Lower bounds from smaller clusters, for a biexciton with hole masses 10 and 1 and electron masses 1.5 and 1 in a plane

Four point charges move in a continuous plane, with H = Σ pᵢ²/2mᵢ + Σᵢ<ⱼ qᵢqⱼ/rᵢⱼ and ħ = 1. Particles 1 to 4 have charges +1, −1, +1, −1 and masses 10, 1.5, 1, 1. E is the bottom of the spectrum, at zero total momentum. Labels such as 12 name groups of particles. Bound E by splitting H.

Bounds are rounded outwards (lower ones down, upper ones up). Gaps, and percentages of them, come from the printed numbers.

If H is split into pieces, E is at least the sum of their ground energies. An attraction −g/r with kinetic energy νk²/2, where the momentum k is conjugate to the separation, has the ground energy −2g²/ν. An isolated pair has ν = 1/mᵢ + 1/mⱼ:
attracting pairs | g | ν | energy alone
12 | 1 | 23/30 | −60/23
14 | 1 | 1.1 | −20/11
23 | 1 | 5/3 | −1.2
34 | 1 | 2 | −1

Drop the repulsions (13, 24) and divide each particle's kinetic energy equally among its attractions. Rounded down, the pairs get ν₁₂ = 0.3833; ν₁₄ = 0.55; ν₂₃ = 5/6; ν₃₄ = 1, so E ≥ −2[1/0.3833 + 1/0.55 + 1/(5/6) + 1/1] ≥ −13.255. Better, particle 1 gives 0.57 to 12 and 0.43 to 14; 2 gives 0.95 to 12 and 0.05 to 23; 3 gives 0.66 to 23 and 0.34 to 34; 4 gives 0.65 to 14 and 0.35 to 34. Then ν₁₂ = 0.6903; ν₁₄ = 0.693; ν₂₃ = 0.6933; ν₃₄ = 0.69, and E ≥ −2[1/0.6903 + 1/0.693 + 1/0.6933 + 1/0.69] ≥ −11.567.

At zero total momentum p₁ can be eliminated, and any combination Σcₙpₙ with cⱼ − cᵢ = 1 (and c₁ = 0) is conjugate to the separation of i and j. A semidefinite program picks
k₁₂ = p₂ + 0.35p₃ + 0.14p₄, ν₁₂ = 0.674
k₁₄ = 0.09p₂ + 0.28p₃ + p₄, ν₁₄ = 0.865
k₂₃ = −0.27p₂ + 0.73p₃ + 0.13p₄, ν₂₃ = 1.047
k₃₄ = −0.07p₂ − 0.58p₃ + 0.42p₄, ν₃₄ = 1.136
To three decimals, Σνk² is 0.763p₂² + 1.09p₃² + 1.096p₄² + 0.195p₂·p₃ + 0.204p₂·p₄ + 0.196p₃·p₄, and twice the kinetic energy is 0.767p₂² + 1.1p₃² + 1.1p₄² + 0.2p₂·p₃ + 0.2p₂·p₄ + 0.2p₃·p₄. Unrounded, the latter minus the former is positive semidefinite. So E ≥ −2[1/0.674 + 1/0.865 + 1/1.047 + 1/1.136] ≥ −8.951.

A triple can also keep part of a repulsion. Each takes a positive part of the kinetic form, which fixes its three ν (rounded here, with their shares of the isolated values; the rest of each is spent in triples that lack that pair). Its energy is at least inf (hφ)/φ for its Hamiltonian h and any φ > 0 (Barta). Here log φ is a polynomial of 255 terms in compactified distances, and Bernstein expansions verify the infimum. With optimized shares:
124: potential −0.59/r₁₂ − 0.74/r₁₄ + 0.8/r₂₄, with ν₁₂ = 0.4185 (55%), ν₁₄ = 0.6418 (58%), ν₂₄ = 0.5934 (36%). Its pair 14 alone would have −1.706, and the triple is above −1.7324.
123: potential −0.41/r₁₂ − 0.81/r₂₃ + 0.66/r₁₃, with ν₁₂ = 0.3378 (44%), ν₂₃ = 1.0359 (62%), ν₁₃ = 0.3015 (27%). Its pair 23 alone would have −1.267, and the triple is above −1.2862.
234: potential −0.19/r₂₃ − 0.33/r₃₄ + 0.2/r₂₄, with ν₂₃ = 0.3308 (20%), ν₃₄ = 0.5640 (28%), ν₂₄ = 0.0679 (4.1%). Its pair 34 alone would have −0.3862, and the triple is above −0.4702, by a smaller φ of 71 terms.
134: potential −0.26/r₁₄ − 0.67/r₃₄ + 0.34/r₁₃, with ν₁₄ = 0.3801 (35%), ν₃₄ = 1.0995 (55%), ν₁₃ = 0.2342 (21%). Its pair 34 alone would have −0.8166, and the triple is above −0.8441.
So E ≥ −1.7324 − 1.2862 − 0.4702 − 0.8441 ≥ −4.333.

From above, 200 correlated Gaussians give E ≤ −3.740, in ball arithmetic. Relative to that energy:
pieces | E ≥ | gap | seconds
pairs, equal shares | −13.255 | 254% | –
pairs, tuned shares | −11.567 | 209% | –
pairs, mixed momenta | −8.951 | 139% | 0.04
triples | −4.333 | 16% | 310
Thus −4.333 ≤ E ≤ −3.740, from the row for triples. Triples close 89% of the gap that pairs leave.

The rest is uncertified. The triples' own trial energies add up to −4.232, so up to about 17% of their gap comes from bounding them, and the rest from the splitting. With the repulsions dropped, the best triples would give about −8.54. In the Gaussian state the repulsion is 1.23 (13) and 1.31 (24), or 49% of the pairs' gap of 5.211. Each triple's mean in that state exceeds its bound. The last column is the loss, relative to |E|, of the best splitting without that triple and its copies.
triple | mean | excess, over all copies | loss without it
124 | −1.5670 | 0.1654 | 21%
123 | −1.1254 | 0.1608 | 19%
234 | −0.3296 | 0.1406 | 5.8%
134 | −0.7189 | 0.1252 | 7.5%

The relaxations' optimal ⟨1/r⟩, beside the Gaussian state's:
pairs | coupling | pairs' optimum | triples' optimum | Gaussians
12 | −1 | 5.93 | 4.1 | 4.62
13 | +1 | dropped | 1.2 | 1.23
14 | −1 | 4.62 | 2.5 | 1.98
23 | −1 | 3.82 | 2.0 | 1.52
24 | +1 | dropped | 1.1 | 1.31
34 | −1 | 3.52 | 2.1 | 1.91